A trapped particle with a non-parabolic dispersion

(a) A particle in five dimensions has the energy K + 4r², with ħ = 1 and K = 4p² + 16/(1 + p²)², where p is the size of its momentum. Enclose its lowest level with angular momentum ℓ = 2, written 4E₀.
(b) As in (a), with K = 8p² + 16/(1 + p²)².

Bounds are rounded outwards (lower ones down, upper ones up). Gaps and percentages come from the rounded numbers as printed.

(a) In momentum space the trap acts as the kinetic energy and K as the potential. Renaming p as r and dividing by 4 gives H = −∇² + V. Here V = r² + 4/(1 + r²)². Writing ψ = r²Yf(r), with Y a spherical harmonic, makes f a radial function in 9 dimensions, with ∇²f = f″ + 8f′/r and weight r⁸. Put y = 1/(1 + r²) ∈ (0, 1], so that y′ = −2ry², r² = 1/y − 1 and V = 1/y − 1 + 4y².

For real W(r), integrating ‖f′ + Wf‖² by parts gives H = A†A + U, with A = d/dr + W and U = V + div W − W², where div W = W′ + 8W/r. As A†A ≥ 0, E₀ ≥ inf U, and a number lies under U if the difference can be written with no negative term.

With W = ar, U = (1 − a²)/y + a² + 9a − 1 + 4y², and inf U is largest near a = 0.977. For W = 29r/30,
  div W = 87/10 and W² = 841/(900y) − 841/900
  U = 59/(900y) + 7771/900 + 4y²
  y(U − 228/25) = 59/900 − 437y/900 + 4y³ = (y − 1/5)²(2279/1440 + 4y) + (5/288)(y − 9/25)² ≥ 0
so E₀ ≥ 228/25 = 9.12.

With W = r(a + by), U = (1 − a²)/y + a² − 2ab + 9a − 1 + (2ab − b² + 7b)y + (b² + 2b + 4)y², and inf U is largest near a = 1.00 and b = −0.167. For W = r(1 − y/6),
  div W = 9 − 7y/6 − y²/3 and W² = 1/y − 4/3 + 13y/36 − y²/36
  U = 28/3 − 55y/36 + 133y²/36
  U − 367/40 = 19/120 − 55y/36 + 133y²/36 = (133/36)(y − 55/266)² + 37/95760 ≥ 0
so E₀ ≥ 367/40 = 9.175.

With W = r(a + by + ky²), U = (1 − a²)/y + a² − 2ab + 9a − 1 + (2ab − 2ak − b² + 7b)y + (2ak + b² − 2bk + 2b + 5k + 4)y² + (2bk − k² + 4k)y³ + k²y⁴, and inf U is largest near a = 1.00, b = −0.120 and k = −0.303. For W = r(1 − 3y/25 − 3y²/10),
  div W = 9 − 21y/25 − 87y²/50 − 6y³/5 and W² = 1/y − 31/25 − 216y/625 + 411y²/625 + 9y³/500 − 9y⁴/100
  U = 231/25 − 309y/625 + 2003y²/1250 − 609y³/500 + 9y⁴/100
  U − 18391/2000 = (y − 1/5)²[(1 − y)(273/250 − 9y/100) + 196/18125] + (1681/72500)(y − 53/410)² ≥ 0
so E₀ ≥ 18391/2000 > 9.195.

Upper bound. The mean energy of any trial state is at least E₀. The state f = y^a has ⟨yⁿ⁺¹⟩/⟨yⁿ⟩ = (4a + 2n − 9)/(2(2a + n)), and kinetic energy 9a(4a − 9)/(2(2a + 1)). So ⟨H⟩ = 9a(4a − 9)/(2(2a + 1)) + 2(2a − 1)/(4a − 11) − 1 + (4a − 9)(4a − 7)/(2a(2a + 1)), which has a minimum near a = 3.26, and a = 7/2 gives E₀ ≤ 315/32 + 4 − 1 + 5/8 = 431/32 < 13.469.

A more flexible state does better. Take f = (1 − y)φ with φ = y^(7/2), so that f′/φ = r(9y² − 7y). Averaging over the normalized φ², ⟨yⁿ⁺¹⟩/⟨yⁿ⟩ = (2n + 5)/(2(n + 7)), so ⟨1/y⟩ = 4, ⟨y⟩ = 5/14, ⟨y²⟩ = 5/32, ⟨y³⟩ = 5/64 and ⟨y⁴⟩ = 11/256. Then
  norm = ⟨1 − 2y + y²⟩ = 1 − 5/7 + 5/32 = 99/224
  kinetic = ⟨49y − 175y² + 207y³ − 81y⁴⟩ = 35/2 − 875/32 + 1035/64 − 891/256 = 729/256
  potential = ⟨1/y − 3 + 3y + 3y² − 8y³ + 4y⁴⟩ = 4 − 3 + 15/14 + 15/32 − 5/8 + 11/64 = 935/448
and E₀ ≤ (729/256 + 935/448)/(99/224) = 8843/792 < 11.166.

So 9.195 ≤ E₀ ≤ 11.166, a gap of 27% of the height above the bottom of the well (7.20). Numerically (uncertified) E₀ ≈ 9.2008. On the same scale the lower bounds 9.120, 9.175 and 9.195 miss it by 1.1%, 0.36% and 0.081%, and the upper bounds 13.469 and 11.166 by 59% and 27%.

(b) Here V = 2r² + 4/(1 + r²)². Put y = 1/(1 + r²) ∈ (0, 1], so that y′ = −2ry², r² = 1/y − 1 and V = 2/y − 2 + 4y².

With W = ar, U = (2 − a²)/y + a² + 9a − 2 + 4y², and inf U is largest near a = 1.38. For W = 11r/8,
  div W = 99/8 and W² = 121/(64y) − 121/64
  U = 7/(64y) + 785/64 + 4y²
  y(U − 207/16) = 7/64 − 43y/64 + 4y³ = 4y(y − 1/4)² + 2(y − 59/256)² + 103/32768 ≥ 0
so E₀ ≥ 207/16 > 12.93.

Upper bound. The state f = y^a has ⟨yⁿ⁺¹⟩/⟨yⁿ⟩ = (4a + 2n − 9)/(2(2a + n)), and kinetic energy 9a(4a − 9)/(2(2a + 1)). So ⟨H⟩ = 9a(4a − 9)/(2(2a + 1)) + 4(2a − 1)/(4a − 11) − 2 + (4a − 9)(4a − 7)/(2a(2a + 1)), which has a minimum near a = 3.47, and a = 7/2 gives E₀ ≤ 315/32 + 8 − 2 + 5/8 = 527/32 < 16.47.

A more flexible state does better. Take f = (1 − y)φ with φ = y⁴, so that f′/φ = r(10y² − 8y). Averaging over the normalized φ², ⟨yⁿ⁺¹⟩/⟨yⁿ⟩ = (2n + 7)/(2(n + 8)), so ⟨1/y⟩ = 14/5, ⟨y⟩ = 7/16, ⟨y²⟩ = 7/32, ⟨y³⟩ = 77/640 and ⟨y⁴⟩ = 91/1280. Then
  norm = ⟨1 − 2y + y²⟩ = 1 − 7/8 + 7/32 = 11/32
  kinetic = ⟨64y − 224y² + 260y³ − 100y⁴⟩ = 28 − 49 + 1001/32 − 455/64 = 203/64
  potential = ⟨2/y − 6 + 6y + 2y² − 8y³ + 4y⁴⟩ = 28/5 − 6 + 21/8 + 7/16 − 77/80 + 91/320 = 127/64
and E₀ ≤ (203/64 + 127/64)/(11/32) = 15.

So 12.93 ≤ E₀ ≤ 15.00, a gap of 20% of the height above the bottom of the well (10.3). Numerically (uncertified) E₀ ≈ 13.051. On the same scale the lower bound misses it by 1.2%, and the upper bounds 16.47 and 15.00 by 33% and 19%.